Sturmian bounds for Li₂H₆¹¹⁺ as an evenly spaced chain

Nuclei 1–8, of charges 1, 1, 3, 1, 1, 3, 1, 1, are fixed on the z axis at 0, 0.6, 1.2, 1.8, 2.4, 3, 3.6 and 4.2. An electron in ℝ³, at distances r₁, …, r₈ from them, has H = −½Δ − 1/r₁ − 1/r₂ − 3/r₃ − 1/r₄ − 1/r₅ − 3/r₆ − 1/r₇ − 1/r₈ in atomic units. We enclose its ground energy E.

Bounds are rounded outwards (lower ones down, upper ones up), and the ratios Mv/v up for E's lower bound and down for its upper one. Gaps and percentages of −E come from the printed bounds.

The point group D∞h makes the sites within {1,8}, {2,7}, {3,6} and {4,5} equivalent. The table gives the distances Rᵢⱼ, the potential of the other charges Zⱼ, and ⟨H⟩ (rounded up) in each nucleus's own 1s orbital. Distances, overlaps and matrices are shown rounded, but used unrounded.
site | to 1 | to 2 | to 3 | to 4 | to 5 | to 6 | to 7 | to 8 | Σ Zⱼ/Rᵢⱼ | 1s energy
1 | 0 | 0.6 | 1.2 | 1.8 | 2.4 | 3 | 3.6 | 4.2 | 6.65 | −5.78
2 | 0.6 | 0 | 0.6 | 1.2 | 1.8 | 2.4 | 3 | 3.6 | 9.92 | −6.95
3 | 1.2 | 0.6 | 0 | 0.6 | 1.2 | 1.8 | 2.4 | 3 | 7.42 | −11.6
4 | 1.8 | 1.2 | 0.6 | 0 | 0.6 | 1.2 | 1.8 | 2.4 | 11.5 | −8.05
Site 3 gives E ≤ −11.6, and merging all 12 units of charge gives E ≥ −72.

In the inner product of −½Δ + k²/2, k/rᵢ = Σₙ Pᵢₙ/n, where Pᵢₙ projects on the n² Sturmians of shell n about site i (hydrogen orbitals, all with exponent k). So H ≥ −k²/2 exactly when K = Σ ZᵢPᵢₙ/n is at most k (Birman–Schwinger). Past shell N, replacing 1/n by 1/(N+1) raises K and gives a lower bound on E, while replacing it by 0 gives an upper bound. As Σₙ Pᵢₙ = 1, either leaves a finite matrix.

For N = 1, K ≤ 6 + ½Σ ZᵢPᵢ₁, and that sum's nonzero eigenvalues are those of Mᵢⱼ = S(Rᵢⱼ)Zⱼ, with the overlap S(R) = (1+kR)e^(−kR). For a positive v, the top one lies between the least and greatest (Mv)ᵢ/vᵢ (Collatz–Wielandt). At k = 7.6, S(0.6) = 0.058, S(1.2) = 0.0011 and the rest are under 0.0005. Here are M, with its columns summed over equivalent sites, and a v:
M | 1,8 | 2,7 | 3,6 | 4,5 | v | Mv/v
1 | 1.000 | 0.058 | 0.003 | <0.001 | 1 | 1.062
2 | 0.058 | 1.000 | 0.175 | 0.001 | 1 | 1.234
3 | 0.001 | 0.058 | 3.000 | 0.059 | 1 | 3.119
4 | <0.001 | 0.001 | 0.178 | 1.058 | 1 | 1.238
So K ≤ 6 + 3.119/2 ≤ 7.6, and E ≥ −28.88.
For the upper bound, K ≥ Σ ZᵢPᵢ₁. At k = 3.5, S(0.6) = 0.380, S(1.2) = 0.078, S(1.8) = 0.013, S(2.4) = 0.0021 and the rest are under 0.0005. Here are M, with its columns summed over equivalent sites, and a v:
M | 1,8 | 2,7 | 3,6 | 4,5 | v | Mv/v
1 | 1.000 | 0.380 | 0.235 | 0.016 | 1 | 3.610
2 | 0.380 | 1.000 | 1.145 | 0.091 | 3 | 3.539
3 | 0.078 | 0.382 | 3.040 | 0.458 | 6 | 3.549
4 | 0.016 | 0.091 | 1.373 | 1.380 | 4 | 3.511
So K reaches 3.511 ≥ 3.5, and E ≤ −6.125.

More shells, with k tuned, give these bounds in interval arithmetic. Only functions invariant under D∞h are needed, as the ground state is positive.
N | functions | tail 12/(N+1) | lower | upper | gap/(−E) | time
1 | 4 | 6 | −28.2 | −6.2 | 183% | 30 ms
2 | 12 | 4 | −18.5 | −7.7 | 90% | 30 ms
3 | 24 | 3 | −15.2 | −9.1 | 51% | 20 ms
4 | 40 | 12/5 | −13.6 | −10.0 | 30% | 30 ms
6 | 84 | 12/7 | −12.6 | −11.1 | 12% | 40 ms
8 | 144 | 4/3 | −12.25 | −11.65 | 5.0% | 70 ms
12 | 312 | 12/13 | −12.12 | −11.95 | 1.4% | 0.1 s
16 | 544 | 12/17 | −12.080 | −12.011 | 0.57% | 0.4 s
20 | 840 | 4/7 | −12.069 | −12.032 | 0.31% | 1.0 s
From N = 12 to 20 the gap falls like N^−3.0. The upper bound passes site 3's −11.6 by N = 8. An uncertified Ritz calculation in 398 Gaussians gives −12.055.

A cut only misprices the weight beyond it. Here, uncertified, are the N = 20 trial state's weights ⟨Pᵢₙ⟩ in percent, the Gaussians' ⟨1/rᵢ⟩ = −∂E/∂Zᵢ, and the same derivative of the N = 2 lower bound.
site | n=1 | 2 | 3 | 4 | 5 | 6 | 7 | n>7 | ⟨1/rᵢ⟩ | at N=2
1 | 0.2 | 1.6 | 7.0 | 14.7 | 15.3 | 9.7 | 6.6 | 44.9 | 0.562 | 1.91
2 | 4.8 | 15.5 | 19.0 | 9.9 | 5.6 | 8.5 | 10.5 | 26.2 | 0.936 | 2.05
3 | 37.2 | 11.2 | 6.3 | 7.3 | 10.6 | 10.2 | 6.1 | 11.1 | 1.77 | 3.80
4 | 16.5 | 23.1 | 26.2 | 12.5 | 12.4 | 1.5 | 2.8 | 5.0 | 1.45 | 2.06
So ⟨−½Δ⟩ ≈ −12.05 + 2×0.562 + 2×0.936 + 6×1.77 + 2×1.45 ≈ 4.5. Cutting only some sites from 20 shells to 2 drops the lower bound from −12.07 to −14.01 for {3,6} (16% of −E), −13.34 for {1,8} (11%), −12.90 for {2,7} (6.9%) and −12.46 for {4,5} (3.2%).

Multiplying every length by t, at N = 20, with the nuclear repulsion U ≥ 50.34/t:
t | E | gap/(−E) | E + U at least
0.25 | [−29.0023, −28.9970] | 0.018% | 172
0.5 | [−18.935, −18.923] | 0.063% | 81.7
0.75 | [−14.521, −14.500] | 0.14% | 52.5
1 | [−12.069, −12.032] | 0.31% | 38.2
1.25 | [−10.546, −10.484] | 0.59% | 29.7
1.5 | [−9.531, −9.438] | 0.99% | 24.0
2 | [−8.30, −8.11] | 2.3% | 16.8
E rises with t (Lieb–Simon), so each row's lower bound holds out to the next, starting from −72 at t = 0. That keeps E + U above Li²⁺'s −4.5 for all t ≤ 2.